Completing the square for an oscillator with a non-polynomial term in two dimensions

(a) A particle in two dimensions has H = −∇² + V with V = r²/2 − 2/√(1 + r²) (ħ²/2m = 1). E₀ is its lowest energy with angular momentum ℓ = 3. Bound E₀ from below by factorizing H, and from above by a trial state.
(b) As in (a), with V = r²/2 − 16/√(1 + r²).

Bounds are rounded outwards (lower ones down, upper ones up). Gaps, and the percentages by which bounds miss, come from the rounded numbers as printed.

(a) Writing ψ = r³e^(3iθ)f(r) makes f a radial function in 8 dimensions, with ∇²f = f″ + 7f′/r and weight r⁷. Put y = 1/√(1 + r²) ∈ (0, 1], so that y′ = −ry³, r² = 1/y² − 1 and V = 1/(2y²) − 1/2 − 2y.

For real W(r), integrating ‖f′ + Wf‖² by parts gives H = A†A + U, with A = d/dr + W and U = V + div W − W², where div W = W′ + 7W/r. As A†A ≥ 0, E₀ ≥ inf U, and a number lies under U if the difference can be written with no negative term.

With W = ary, U = 1/(2y²) − a² − 1/2 + (7a − 2)y + a²y² + ay³, and inf U is largest near a = 1.79. For W = 2ry,
  div W = 14y + 2y³ and W² = 4 − 4y²
  U = 1/(2y²) − 9/2 + 12y + 4y² + 2y³
  y²(U − 25/6) = 1/2 − 26y²/3 + 12y³ + 4y⁴ + 2y⁵ = (y − 2/5)²(887/375 + 404y/25 + 28y²/5 + 2y³) + (y − 26/75)² + 77/56250 ≥ 0
so E₀ ≥ 25/6 > 4.16.

Upper bound. The mean energy of any trial state is at least E₀. Take f = φ = y⁶, so that f′/φ = −6ry². Averaging over the normalized φ², ⟨yⁿ⁺²⟩/⟨yⁿ⟩ = (n + 4)/(n + 12) and ⟨y⟩ = 128/231 (a ratio of beta functions), so ⟨1/y²⟩ = 5, ⟨y⟩ = 128/231, ⟨y²⟩ = 1/3 and ⟨y⁴⟩ = 1/7. Then
  kinetic = ⟨36y² − 36y⁴⟩ = 12 − 36/7 = 48/7
  potential = ⟨1/(2y²) − 1/2 − 2y⟩ = 5/2 − 1/2 − 256/231 = 206/231
and E₀ ≤ 48/7 + 206/231 = 1790/231 < 7.75.

So 4.16 ≤ E₀ ≤ 7.75, a gap of 53% of the height above the bottom of the well (6.82). Numerically (uncertified) E₀ ≈ 4.817. On the same scale the lower bound misses it by 9.6%, and the upper by 43%. In the numerical state, ⟨A†A⟩ makes up 17% of E₀ − 25/6 and ⟨U − 25/6⟩ the other 83%.

(b) Put y = 1/√(1 + r²) ∈ (0, 1], so that y′ = −ry³, r² = 1/y² − 1 and V = 1/(2y²) − 1/2 − 16y.

With W = ary, U = 1/(2y²) − a² − 1/2 + (7a − 16)y + a²y² + ay³, and inf U is largest near a = 2.39. For W = 7ry/3,
  div W = 49y/3 + 7y³/3 and W² = 49/9 − 49y²/9
  U = 1/(2y²) − 107/18 + y/3 + 49y²/9 + 7y³/3
  y²(U + 13/6) = 1/2 − 34y²/9 + y³/3 + 49y⁴/9 + 7y⁵/3 = (y − 1/2)²(14/9 + 271y/36 + 70y²/9 + 7y³/3) + (1/4)(y − 2/3)² + y/144 ≥ 0
so E₀ ≥ −13/6 > −2.17.

Upper bound. Take f = φ = y⁶, so that f′/φ = −6ry². Averaging over the normalized φ², ⟨yⁿ⁺²⟩/⟨yⁿ⟩ = (n + 4)/(n + 12) and ⟨y⟩ = 128/231 (a ratio of beta functions), so ⟨1/y²⟩ = 5, ⟨y⟩ = 128/231, ⟨y²⟩ = 1/3 and ⟨y⁴⟩ = 1/7. Then
  kinetic = ⟨36y² − 36y⁴⟩ = 12 − 36/7 = 48/7
  potential = ⟨1/(2y²) − 1/2 − 16y⟩ = 5/2 − 1/2 − 2048/231 = −1586/231
and E₀ ≤ 48/7 − 1586/231 = −2/231 < −0.008.

So −2.17 ≤ E₀ ≤ −0.008, a gap of 15% of the height above the bottom of the well (14.3). Numerically (uncertified) E₀ ≈ −1.684. On the same scale the lower bound misses it by 3.4%, and the upper by 12%. In the numerical state, ⟨A†A⟩ makes up 14% of E₀ + 13/6 and ⟨U + 13/6⟩ the other 86%.